The order of the levels of the soft-core Coulomb potential

In the continuum in three dimensions, H = −½∇² + V(r) in atomic units, with V(r) = −1/√(r² + 0.25). A level's label starts with its number of radial nodes plus ℓ + 1. In what order do the lowest levels come, and how short a proof does each step have?

Bounds are rounded outwards (lower ones down, upper ones up), and each staircase's heights away from the curve that it bounds, sometimes with an extra margin. Gaps between levels come from the printed numbers.

At a fixed energy ε, w = √r times the radial function obeys w″ = Qw in the variable ln r, with Q = (ℓ + ½)² + 2r²(V − ε). By Sturm's theorem its zeros count the sector's levels below ε, and raising Q can only remove zeros. So a staircase above Q can prove that one level is below ε, and a staircase below Q that the next is above. The table lists consecutive levels from a validated integration, with the running number of states, not counting spin. It then gives the gap to the next level, between the middles of their intervals and relative to the lower one's binding energy, a separating ε, and the fewest steps found for the two staircases, with at most 60 each and round radii.

level | E between | states | gap | ε | steps
1s | −0.3572 and −0.3571 | 1 | 66% | −0.16 | 4 + 3
2p | −0.1209 and −0.1208 | 4 | 12% | −0.116 | 33 + 26
2s | −0.1061 and −0.1060 | 5 | 48% | −0.07 | 7 + 3
3d | −0.055256 and −0.055255 | 10 | 1.6% | – | none found
3p | −0.054354 and −0.054353 | 13 | 8.4% | – | none found
3s | −0.04980 and −0.04979 | 14 | 37% | −0.034 | 8 + 5
4f | −0.0312038 and −0.0312037 | 21 | 0.26% | – | none found
4d | −0.0311238 and −0.0311237 | 26 | 1.2% | – | none found
4p | −0.030746 and −0.030745 | 29 | – | – | –

Three of these pairs of staircases are written out below. On a step of height ±k², let a be k times its length in ln r. Then y = w′/w becomes k(y + k tanh a)/(k + y tanh a) for +k², and k(y − k tan a)/(k + y tan a) for −k². A finite first step starts w at y = k, and the last step adds a zero if it's entered with y < −k. A wall is an infinitely high step, which starts w at zero or ends the count. Each row gives the radius where a step ends, its height (proved in interval arithmetic), a, the new y and the zeros so far. The proof itself uses unrounded a and y.

For 1s < −0.16, Q = 0.25 + 0.32r² − 2r²/√(0.25 + r²), and a staircase above Q must give at least one zero:
r | height | a | y | zeros
1.15 | 0.26 | – | 0.5099 | 0
5.2 | −1.43 | 1.804 | −6.988 | 0
9 | 8.2 | 1.571 | 3.523 | 1
∞ | wall | – | – | 1

For 2p > −0.16, Q = 2.25 + 0.32r² − 2r²/√(0.25 + r²), and a staircase below Q must give no zeros:
r | height | a | y | zeros
1.25 | 0.428 | – | 0.6542 | 0
6.9 | −0.797 | 1.525 | −1.108 | 0
∞ | 3.721 | – | k ≈ 1.929 | 0

For 2s < −0.07, Q = 0.25 + 0.14r² − 2r²/√(0.25 + r²), and a staircase above Q must give at least two zeros:
r | height | a | y | zeros
0.7 | 0.26 | – | 0.5099 | 0
1.4 | −0.82 | 0.6277 | −0.1044 | 0
4.7 | −2.11 | 1.759 | 5.456 | 1
9.6 | −6 | 1.749 | −1.678 | 1
13 | −2.07 | 0.4362 | −5.147 | 1
20.5 | 18.1 | 1.938 | 6.634 | 2
∞ | wall | – | – | 2

For 3d > −0.07, Q = 6.25 + 0.14r² − 2r²/√(0.25 + r²), and a staircase below Q must give no zeros:
r | height | a | y | zeros
3.5 | 1.035 | – | 1.017 | 0
14 | −0.859 | 1.285 | −0.4511 | 0
∞ | 5.707 | – | k ≈ 2.389 | 0

For 3s < −0.034, Q = 0.25 + 0.068r² − 2r²/√(0.25 + r²), and a staircase above Q must give at least three zeros:
r | height | a | y | zeros
0.82 | 0.3 | – | 0.5477 | 0
1.55 | −1.1 | 0.6678 | −0.1979 | 0
4.8 | −2.5 | 1.787 | 4.456 | 1
7.4 | −7.7 | 1.201 | −0.5260 | 1
22 | −10.7 | 3.564 | −2.152 | 2
27.5 | −3.3 | 0.4054 | −5.963 | 2
40 | 29.1 | 2.021 | 11.23 | 3
∞ | wall | – | – | 3

For 4f > −0.034, Q = 12.25 + 0.068r² − 2r²/√(0.25 + r²), and a staircase below Q must give no zeros:
r | height | a | y | zeros
6.8 | 1.83 | – | 1.353 | 0
9.6 | −0.66 | 0.2801 | 0.7566 | 0
22 | −2.44 | 1.295 | −1.758 | 0
28.5 | 1.17 | 0.2800 | −2.629 | 0
∞ | 10.49 | – | k ≈ 3.239 | 0